The order of the low levels of two electrons on charges 5/2 and 3/2 at R = 1.25 bohr

Two electrons move in the continuum around fixed point charges: X(1) and X(2) are a distance R apart, where R = 1.25. In atomic units Ĥ = h₁ + h₂ + 1/r₁₂, with h = −∇²/2 − (5/2)/r_X(1) − (3/2)/r_X(2). Energies omit the Coulomb energy among the centres, (15/4)/1.25 = 3. The point group is C∞v, of whose rotations about the z axis only multiples of 45° are used to sort the states. Levels are numbered 1¹Σ⁺, 2¹Σ⁺, … in each sector. How much of their order can be proved?

Bounds are rounded outwards (lower ones down, upper ones up). Gaps come from the printed numbers.

The states of h below −0.39 are counted by the eigenvalues above 1 of its Birman–Schwinger kernel. Expanding that in 1300 Sturmians, with a bound on the rest, shows that eigenvalue number 31 is at most 0.939, so there are only 30: 10×σ + 6×π + 3×δ + φ. Gaussian orbitals |i⟩ approximate those, and 3×σ + 2×π more allow for correlation. Bounds on their residuals prove h ≥ Σ eᵢ|i⟩⟨i| − 0.39(1 − P), where P projects on all 37. These are the main ones used below, with their radius about the centre of charge, their mean inverse distance from each kind of centre (which shows where they sit) and their e:

orbital | √⟨r²⟩ | ⟨1/r_X(1)⟩ | ⟨1/r_X(2)⟩ | e
1σ | 0.783 | 2.40 | 0.94 | −4.395
2σ | 1.21 | 1.02 | 1.65 | −2.561
1π | 1.68 | 0.76 | 0.67 | −1.652
3σ | 2.27 | 0.70 | 0.48 | −1.414
4σ | 3.1 | 0.44 | 0.54 | −0.993
5σ | 2.5 | 0.53 | 0.55 | −0.976
2π | 2.7 | 0.46 | 0.47 | −0.911
1δ | 3.0 | 0.40 | 0.39 | −0.838
3π | 3.8 | 0.37 | 0.34 | −0.784
6σ | 4.5 | 0.35 | 0.27 | −0.699

Without repulsion a configuration has its bare energy, the sum of its e. A state with an electron outside P is only known to lie above −4.395 − 0.39 = −4.785, a ceiling on every bound from these orbitals. Bazley's projection restores part of the repulsion: by Cauchy–Schwarz, 1/r₁₂ is at least the operator that is (Q r₁₂ Q)⁻¹ on a set Q of configurations and 0 elsewhere, so that replacement lowers every level. Here Q holds all 1369 products, and the true Ĥ in the same space gives upper bounds (23 s). Each gap is relative to the level's distance below the one-electron ion at −4.394.

level | leading configuration (uncertified) | its bare energy | lower | upper | gap
1¹Σ⁺ | (1σ)² 94% | −4.395 − 4.395 = −8.790 | −7.521 | −7.428 | 3.1%
1³Σ⁺ | 1σ 2σ 98% | −4.395 − 2.561 = −6.956 | −6.261 | −6.248 | 0.70%
2¹Σ⁺ | 1σ 2σ 91% | −4.395 − 2.561 = −6.956 | −6.025 | −5.954 | 4.6%
1³Π | 1σ 1π 95% | −4.395 − 1.652 = −6.047 | −5.435 | −5.419 | 1.6%
1¹Π | 1σ 1π 89% | −4.395 − 1.652 = −6.047 | −5.377 | −5.345 | 3.4%
2³Σ⁺ | 1σ 3σ 94% | −4.395 − 1.414 = −5.809 | −5.307 | −5.297 | 1.1%
3¹Σ⁺ | 1σ 3σ 84% | −4.395 − 1.414 = −5.809 | −5.257 | −5.232 | 3.0%
3³Σ⁺ | 1σ 4σ 87% | −4.395 − 0.993 = −5.388 | −5.033 | −5.020 | 2.1%
4¹Σ⁺ | 1σ 4σ 79% | −4.395 − 0.993 = −5.388 | −5.007 | −4.980 | 4.6%
4³Σ⁺ | 1σ 5σ 80% | −4.395 − 0.976 = −5.371 | −4.943 | −4.927 | 3.0%
5¹Σ⁺ | 1σ 5σ 78% | −4.395 − 0.976 = −5.371 | −4.937 | −4.918 | 3.6%
2³Π | 1σ 2π 85% | −4.395 − 0.911 = −5.306 | −4.918 | −4.906 | 2.3%
2¹Π | 1σ 2π 82% | −4.395 − 0.911 = −5.306 | −4.914 | −4.900 | 2.8%
1³Δ | 1σ 1δ 85% | −4.395 − 0.838 = −5.233 | −4.886 | −4.870 | 3.4%
1¹Δ | 1σ 1δ 84% | −4.395 − 0.838 = −5.233 | −4.885 | −4.868 | 3.6%
3³Π | 1σ 3π 81% | −4.395 − 0.784 = −5.179 | −4.869 | −4.858 | 2.4%
3¹Π | 1σ 3π 68% | −4.395 − 0.784 = −5.179 | −4.855 | −4.837 | 4.1%
5³Σ⁺ | 1σ 6σ 80% | −4.395 − 0.699 = −5.094 | −4.826 | −4.817 | 2.1%

The same calculation puts every other level at −4.812 or above, so exactly 5·1 + 4·2 + 5·3 + 4·6 = 52 states lie lower, counting each level's spin and spatial degeneracy. The proved order is 1¹Σ⁺ < 1³Σ⁺ < 2¹Σ⁺ < 1³Π < 1¹Π < 2³Σ⁺ < 3¹Σ⁺ < 3³Σ⁺ < 4¹Σ⁺ < {4³Σ⁺, 5¹Σ⁺, 2³Π, 2¹Π} < {1³Δ, 1¹Δ, 3³Π} < 3¹Π < 5³Σ⁺, with chains of overlapping enclosures in braces. Within braces, 4³Σ⁺ lies below 2³Π and 2¹Π; 5¹Σ⁺ lies below 2¹Π; 1³Δ lies below 3³Π.

Separate Temple–Lehmann bounds with correlated Gaussians narrow 1¹Σ⁺ to [−7.4366700, −7.4366599], 1³Σ⁺ to [−6.2499753, −6.2499461] and 1³Π to [−5.422791, −5.422537].

Where one configuration makes up at least half of both a triplet and a singlet of the same symmetry, the best of these enclosures test Hund's rule. The means are those of the pure configuration in each spin:

configuration | levels | ⟨r₁₂⟩ | ⟨1/r₁₂⟩ | singlet − triplet | lower level
1σ 2σ | 1³Σ⁺, 2¹Σ⁺ | 1.57, 1.30 | 0.729, 1.07 | [0.2249461, 0.2959753] | triplet
1σ 1π | 1³Π, 1¹Π | 1.77, 1.62 | 0.671, 0.805 | [0.045537, 0.077791] | triplet
1σ 3σ | 2³Σ⁺, 3¹Σ⁺ | 2.15, 2.10 | 0.549, 0.664 | [0.040, 0.075] | triplet
1σ 4σ | 3³Σ⁺, 4¹Σ⁺ | 3.06, 3.05 | 0.392, 0.433 | [0.013, 0.053] | triplet
1σ 5σ | 4³Σ⁺, 5¹Σ⁺ | 2.46, 2.44 | 0.495, 0.534 | [−0.010, 0.025] | undecided
1σ 2π | 2³Π, 2¹Π | 2.69, 2.68 | 0.444, 0.461 | [−0.008, 0.018] | undecided
1σ 1δ | 1³Δ, 1¹Δ | 2.91, 2.91 | 0.401, 0.406 | [−0.015, 0.018] | undecided
1σ 3π | 3³Π, 3¹Π | 3.62, 3.60 | 0.347, 0.380 | [0.003, 0.032] | triplet